Handy–Bessis bounds for a superconducting island with Josephson energy −3 sin φ + cos 2φ + sin 2φ

A superconducting island has H = 4n² + V in units of its charging energy e²/2C, with V = −3 sin φ + cos 2φ + sin 2φ. The phase φ has period 2π, and n = −i d/dφ counts Cooper pairs, with no cut-off. V has a local minimum of −4.26 at φ ≈ 1.83; a local minimum of 1.12 at φ ≈ −0.712; a local maximum of 1.15 at φ ≈ −0.350; a local maximum of 3.12 at φ ≈ −2.34. Bound the lowest level, E₀.

Bounds, including derived ones, are rounded outwards (lower ones down, upper ones up). Widths come from the printed numbers.

The lowest state has no node, so cₜ = ∫ψ cos tφ dφ and sₜ = ∫ψ sin tφ dφ are the moments of a positive measure. For a test function h, (H − E)h = R with
  R = −4h″ + (−3 sin φ + cos 2φ + sin 2φ − E)h.
At E = E₀, ∫Rψ dφ = 0. Taking h = cos tφ and sin tφ gives
  0.5cₜ₊₂ + [4t² − E]cₜ + 0.5cₜ₋₂ + 0.5sₜ₊₂ − 1.5sₜ₊₁ + 1.5sₜ₋₁ − 0.5sₜ₋₂ = 0
  −0.5cₜ₊₂ + 1.5cₜ₊₁ − 1.5cₜ₋₁ + 0.5cₜ₋₂ + 0.5sₜ₊₂ + [4t² − E]sₜ + 0.5sₜ₋₂ = 0
With c₀ = 1, in terms of E, c₁, s₁ and c₂,
  s₂ = E + 3s₁ − c₂
  s₃ = 1.5 + 1.5E − 5c₁ + Ec₁ + 0.5s₁ + Es₁ − 3c₂
  c₃ = −1.5 + 1.5E − 4c₁ + Ec₁ + 7.5s₁ − Es₁
  s₄ = 3.5 − 16E + E² − 60s₁ + 6Es₁ − 4.5c₂
  c₄ = 20.5E − E² − 15c₁ + 3Ec₁ + 58.5s₁ − 3Es₁ − 36.5c₂ + 2Ec₂

Their Toeplitz matrix must be positive. Where that fails, some h has R > 0, which the integral above forbids at E₀. At E = −1.8,
  h = 10.8 − cos φ + 6 sin φ − cos 2φ − sin 2φ
  h″ = cos φ − 6 sin φ + 4 cos 2φ + 4 sin 2φ
  R = 9.44 − 1.8 cos φ − 2.6 sin φ + 2 cos 2φ − 5.5 sin 2φ − 5 cos 3φ + 4 sin 3φ − sin 4φ
R is positive, with minimum 0.47 at φ ≈ 1.68. As h > 0 too, the local energy E + R/h exceeds E, and E₀ > −1.8 (Barta).
At E = −1.156,
  h = 1509.7 − 120 cos φ + 1044 sin φ − 180 cos 2φ − 99 sin 2φ + 20 cos 3φ − 20 sin 3φ + cos 4φ + 3 sin 4φ
  h″ = 120 cos φ − 1044 sin φ + 720 cos 2φ + 396 sin 2φ − 180 cos 3φ + 180 sin 3φ − 16 cos 4φ − 48 sin 4φ
  R = 39.7132 − 8.22 cos φ − 18.236 sin φ + 19.62 cos 2φ + 22.256 sin 2φ + 8.12 cos 3φ − 9.62 sin 3φ − 5.344 cos 4φ + 25.968 sin 4φ + 24.5 cos 5φ − 1.5 sin 5φ − cos 6φ + 2 sin 6φ
R is positive, with minimum 1.2 at φ ≈ 1.75. Also h > 0, so E₀ > −1.156.
At E = −0.45,
  h = −7 + 0.4 cos φ − 6 sin φ + cos 2φ + 0.6 sin 2φ
  h″ = −0.4 cos φ + 6 sin φ − 4 cos 2φ − 2.4 sin 2φ
  R = 6.65 − 1.92 cos φ − sin φ + 0.45 cos 2φ + 2.27 sin 2φ + 4.1 cos 3φ − 4.3 sin 3φ + 0.2 cos 4φ + 0.8 sin 4φ
R is positive, with minimum 0.25 at φ ≈ −1.22. Here h < 0, so the local energy E + R/h is below E, and E₀ < −0.45.
At E = −1.12,
  h = −2227 + 170 cos φ − 1560 sin φ + 270 cos 2φ + 148 sin 2φ − 30 cos 3φ + 30 sin 3φ − cos 4φ − 4 sin 4φ
  h″ = −170 cos φ + 1560 sin φ − 1080 cos 2φ − 592 sin 2φ + 270 cos 3φ − 270 sin 3φ + 16 cos 4φ + 64 sin 4φ
  R = 54.76 − 46.6 cos φ − 6.2 sin φ + 7.9 cos 2φ + 5.26 sin 2φ − 20.6 cos 3φ + 12.1 sin 3φ + 40.88 cos 4φ − 6.48 sin 4φ − 36 cos 5φ + 1.5 sin 5φ + 1.5 cos 6φ − 2.5 sin 6φ
R is positive, with minimum 1.8 at φ ≈ −0.0186. Here h < 0, so the local energy E + R/h is below E, and E₀ < −1.12.
The table has the best bounds found as more moments are used, each with an exactly checked h. Diagonalization guides the search for E. The interval's width is relative to the first excitation energy, E₁ − E₀ ≈ 5.08.

moments up to | matrix size | E₀ | width | seconds
harmonic 2 | 3 | [−4.3, 3.2] | 1.5 | 0.03
harmonic 4 | 5 | [−1.63, −0.5] | 0.22 | 0.03
harmonic 6 | 7 | [−1.151, −1.127] | 0.0047 | 0.05
harmonic 8 | 9 | [−1.13924, −1.13905] | 3.7×10⁻⁵ | 0.07
harmonic 10 | 11 | [−1.13914810, −1.13914737] | 1.4×10⁻⁷ | 0.09

E₀ is concave in the coefficient of sin 2φ in V, with slope ⟨sin 2φ⟩. The same method gives E₀ ≥ −1.1317031 at 0.9 and E₀ ≥ −1.1473672 at 1.1. The chords to E₀ ≤ −1.13914737 at 1 put ⟨sin 2φ⟩ in [−0.0822, −0.0744], and diagonalization gives −0.0783.

Perturbation theory about the free island multiplies its lowest state by 1 + h₁ + h₂ + …, with
  h₁ = (12 sin φ − cos 2φ − sin 2φ)/16
  h₂ = (−360 cos φ + 360 sin φ − 216 cos 2φ + 40 cos 3φ − 40 sin 3φ + 3 sin 4φ)/3072
Its partial sums, of the terms as rounded, compare with the best bounds on E₀ as follows.

order | energy term | sum | (sum − nearer bound)/(E₁ − E₀)
0 and 1 | 0 | 0 | 0.22
2 | −1.1875 | −1.1875 | −0.0095
3 | −27/128 ≈ −0.2109 | −1.3984 | −0.051
4 | 7799/32768 ≈ 0.2380 | −1.1604 | −0.0042
5 | ≈ 0.1476 | −1.0128 | 0.025
6 | ≈ −0.0839 | −1.0967 | 0.0084

Let E* be the lowest level for V = −3 sin φ + 0.5 cos 2φ + sin 2φ. With test functions h,
  R = −4h″ + (−3 sin φ + 0.5 cos 2φ + sin 2φ − E)h
  0.25cₜ₊₂ + [4t² − E]cₜ + 0.25cₜ₋₂ + 0.5sₜ₊₂ − 1.5sₜ₊₁ + 1.5sₜ₋₁ − 0.5sₜ₋₂ = 0
  −0.5cₜ₊₂ + 1.5cₜ₊₁ − 1.5cₜ₋₁ + 0.5cₜ₋₂ + 0.25sₜ₊₂ + [4t² − E]sₜ + 0.25sₜ₋₂ = 0
  s₂ = E + 3s₁ − 0.5c₂
  s₃ = 1.2 + 2.4E − 7.2c₁ + 1.6Ec₁ + 3.4s₁ + 0.8Es₁ − 2.4c₂
  c₃ = −2.4 + 1.2E − 2.6c₁ + 0.8Ec₁ + 9.2s₁ − 1.6Es₁ + 1.8c₂
At E = −1.6,
  h = 12.7 + 6 sin φ − cos 2φ − sin 2φ
  h″ = −6 sin φ + 4 cos 2φ + 4 sin 2φ
  R = 10.57 + 4.5 cos φ − 7.5 sin φ − 2.25 cos 2φ − 4.9 sin 2φ − 4.5 cos 3φ + 3 sin 3φ + 0.25 cos 4φ − 0.75 sin 4φ
R is positive, with minimum 0.70 at φ ≈ 1.87. Also h > 0, so E* > −1.6.
At E = −0.4,
  h = −12 − 10 sin φ + cos 2φ + sin 2φ
  h″ = 10 sin φ − 4 cos 2φ − 4 sin 2φ
  R = 10.95 − 6.5 cos φ − 4 sin φ − 4.6 cos 2φ + 4.4 sin 2φ + 6.5 cos 3φ − 4 sin 3φ − 0.25 cos 4φ + 0.75 sin 4φ
R is positive, with minimum 0.68 at φ ≈ 0.733. Here h < 0, so the local energy E + R/h is below E, and E* < −0.4.
Moments up to harmonic 10 put E* in [−1.04965257, −1.04965228], and E* − E₀ in [0.08949480, 0.08949582].